Testing a local energy with a kink for a quadratic-plus-quartic potential on the line

(a) A particle on the line has H = −d²/dx² + V with V = x⁴/2 + x²/2 (ħ²/2m = 1). E₀ is its lowest energy. It is claimed that ξ = exp(2|x| − 197x²/100 + 7|x|³/30) has Hξ/ξ ≥ C = −3/50 for x ≠ 0, and hence that E₀ ≥ C. Check the argument and its conclusion.
(b) As in (a), with V = x⁴/2 + x², ξ = exp(2|x| − 65x²/32 + 11|x|³/48) and C = 1/16.
(c) As in (a), with V = x⁴/2 + 4x², ξ = exp(2|x| − 19x²/8 + 2|x|³/9) and C = 3/4.

Bounds are rounded outwards (lower ones down, upper ones up). Gaps and percentages come from the rounded numbers as printed.

(a) The ground state has no node, so work among even states. By symmetry all formulas are written for x > 0.

With W = −ξ′/ξ = −7x²/10 + 197x/50 − 2 and U = V + W′ − W²,
  W′ = 197/50 − 7x/5 and W² = 49x⁴/100 − 1379x³/250 + 45809x²/2500 − 394x/25 + 4
  U = x⁴/100 + 1379x³/250 − 44559x²/2500 + 359x/25 − 3/50
  U + 3/50 = x(x − 5/3)²(x/100 + 162194/178125) + (275427/59375)x(x − 4355/2727)² ≥ 0
so the premise is right. But W jumps from 2 to −2 at the origin, which adds −4δ(x) to U. The argument proves only H + 4δ(x) ≥ −3/50.

For real W(x), integrating ‖ψ′ + Wψ‖² by parts gives H = A†A + U, with A = d/dx + W and U = V + W′ − W² (W(0) = 0 leaves no boundary term). As A†A ≥ 0, E₀ ≥ inf U, and a number lies under U if the difference can be written with no negative term. With W = ax, U = x⁴/2 + (1/2 − a²)x² + a, and inf U is largest near a = 1.00. For W = x,
  W′ = 1 and W² = x²
  U = x⁴/2 − x²/2 + 1
  U − 7/8 = x⁴/2 − x²/2 + 1/8 = (1/2)(x² − 1/2)² ≥ 0
so E₀ ≥ 7/8 = 0.875. That exceeds C, so the conclusion happens to be true.

Upper bound. The mean energy of any trial state is at least E₀. The state ψ = e^(−ax²/2) has ⟨xⁿ⁺²⟩/⟨xⁿ⟩ = (n + 1)/(2a), and kinetic energy a/2. So ⟨H⟩ = a/2 + 3/(8a²) + 1/(4a), which has a minimum near a = 1.29, and a = 4/3 gives E₀ ≤ 2/3 + 27/128 + 3/16 = 409/384 < 1.0652.

A more flexible state does better. Take ψ = (1 + x²/2)φ with φ = e^(−x²), so that ψ′/φ = −x³ − x. Averaging over the normalized φ², ⟨xⁿ⁺²⟩/⟨xⁿ⟩ = (n + 1)/4, so ⟨x²⟩ = 1/4, ⟨x⁴⟩ = 3/16, ⟨x⁶⟩ = 15/64 and ⟨x⁸⟩ = 105/256. Then
  norm = ⟨x⁴/4 + x² + 1⟩ = 3/64 + 1/4 + 1 = 83/64
  kinetic = ⟨x⁶ + 2x⁴ + x²⟩ = 15/64 + 3/8 + 1/4 = 55/64
  potential = ⟨x⁸/8 + 5x⁶/8 + x⁴ + x²/2⟩ = 105/2048 + 75/512 + 3/16 + 1/8 = 1045/2048
and E₀ ≤ (55/64 + 1045/2048)/(83/64) = 2805/2656 < 1.0561.

So 0.8750 ≤ E₀ ≤ 1.0561, a gap of 17% of the zero-point energy. Numerically (uncertified) E₀ ≈ 1.05424. On the same scale the lower bound misses it by 17%, and the upper bounds 1.0652 and 1.0561 by 1.0% and 0.18%. C = −0.06 lies below the numerical E₀ by 106% of that scale.

(b) With W = −ξ′/ξ = −11x²/16 + 65x/16 − 2 and U = V + W′ − W²,
  W′ = 65/16 − 11x/8 and W² = 121x⁴/256 − 715x³/128 + 4929x²/256 − 65x/4 + 4
  U = 7x⁴/256 + 715x³/128 − 4673x²/256 + 119x/8 + 1/16
  U − 1/16 = x(x − 3/2)²(7x/256 + 427/256) + 4x(x − 5/3)² + 67x²/3072 + 101x/9216 ≥ 0
so the premise is right. But W jumps from 2 to −2 at the origin, which adds −4δ(x) to U. The argument proves only H + 4δ(x) ≥ 1/16.

With W = ax, U = x⁴/2 + (1 − a²)x² + a, and inf U is largest near a = 1.19. For W = 5x/4,
  W′ = 5/4 and W² = 25x²/16
  U = x⁴/2 − 9x²/16 + 5/4
  U − 13/12 = x⁴/2 − 9x²/16 + 1/6 = (1/2)(x² − 9/16)² + 13/1536 ≥ 0
so E₀ ≥ 13/12 > 1.08333. That exceeds C, so the conclusion happens to be true.

Upper bound. The state ψ = e^(−ax²/2) has ⟨xⁿ⁺²⟩/⟨xⁿ⟩ = (n + 1)/(2a), and kinetic energy a/2. So ⟨H⟩ = a/2 + 3/(8a²) + 1/(2a), which has a minimum near a = 1.43, and a = 3/2 gives E₀ ≤ 3/4 + 1/6 + 1/3 = 5/4 = 1.25.

A more flexible state does better. Take ψ = (1 + 2x²/5)φ with φ = e^(−x²), so that ψ′/φ = −4x³/5 − 6x/5. Averaging over the normalized φ², ⟨xⁿ⁺²⟩/⟨xⁿ⟩ = (n + 1)/4, so ⟨x²⟩ = 1/4, ⟨x⁴⟩ = 3/16, ⟨x⁶⟩ = 15/64 and ⟨x⁸⟩ = 105/256. Then
  norm = ⟨4x⁴/25 + 4x²/5 + 1⟩ = 3/100 + 1/5 + 1 = 123/100
  kinetic = ⟨16x⁶/25 + 48x⁴/25 + 36x²/25⟩ = 3/20 + 9/25 + 9/25 = 87/100
  potential = ⟨2x⁸/25 + 14x⁶/25 + 13x⁴/10 + x²⟩ = 21/640 + 21/160 + 39/160 + 1/4 = 421/640
and E₀ ≤ (87/100 + 421/640)/(123/100) = 4889/3936 < 1.24213.

So 1.08333 ≤ E₀ ≤ 1.24213, a gap of 13% of the zero-point energy. Numerically (uncertified) E₀ ≈ 1.241854. On the same scale the lower bound misses it by 13%, and the upper bounds 1.25000 and 1.24213 by 0.66% and 0.022%. C = 0.0625 lies below the numerical E₀ by 95% of that scale.

(c) With W = −ξ′/ξ = −2x²/3 + 19x/4 − 2 and U = V + W′ − W²,
  W′ = 19/4 − 4x/3 and W² = 4x⁴/9 − 19x³/3 + 1211x²/48 − 19x + 4
  U = x⁴/18 + 19x³/3 − 1019x²/48 + 53x/3 + 3/4
  U − 3/4 = x⁴/18 + 19x³/3 − 1019x²/48 + 53x/3 = x(x − 3/2)²(x/18 + 5/2) + 4x(x − 665/384)² + 1679x/36864 ≥ 0
so the premise is right. But W jumps from 2 to −2 at the origin, which adds −4δ(x) to U. The argument proves only H + 4δ(x) ≥ 3/4.

With W = ax, U = x⁴/2 + (4 − a²)x² + a, and inf U is largest near a = 2.06. For W = 21x/10,
  W′ = 21/10 and W² = 441x²/100
  U = x⁴/2 − 41x²/100 + 21/10
  U − 2 = x⁴/2 − 41x²/100 + 1/10 = (1/2)(x² − 41/100)² + 319/20000 ≥ 0
so E₀ ≥ 2. That exceeds C, so the conclusion happens to be true.

Upper bound. The state ψ = e^(−ax²/2) has ⟨xⁿ⁺²⟩/⟨xⁿ⟩ = (n + 1)/(2a), and kinetic energy a/2. So ⟨H⟩ = a/2 + 3/(8a²) + 2/a, which has a minimum near a = 2.17, and a = 11/5 gives E₀ ≤ 11/10 + 75/968 + 10/11 = 10099/4840 < 2.0866.

So 2.0000 ≤ E₀ ≤ 2.0866, a gap of 4.2% of the zero-point energy. Numerically (uncertified) E₀ ≈ 2.08540. On the same scale the lower bound misses it by 4.1%, and the upper by 0.058%. C = 0.75 lies below the numerical E₀ by 64% of that scale.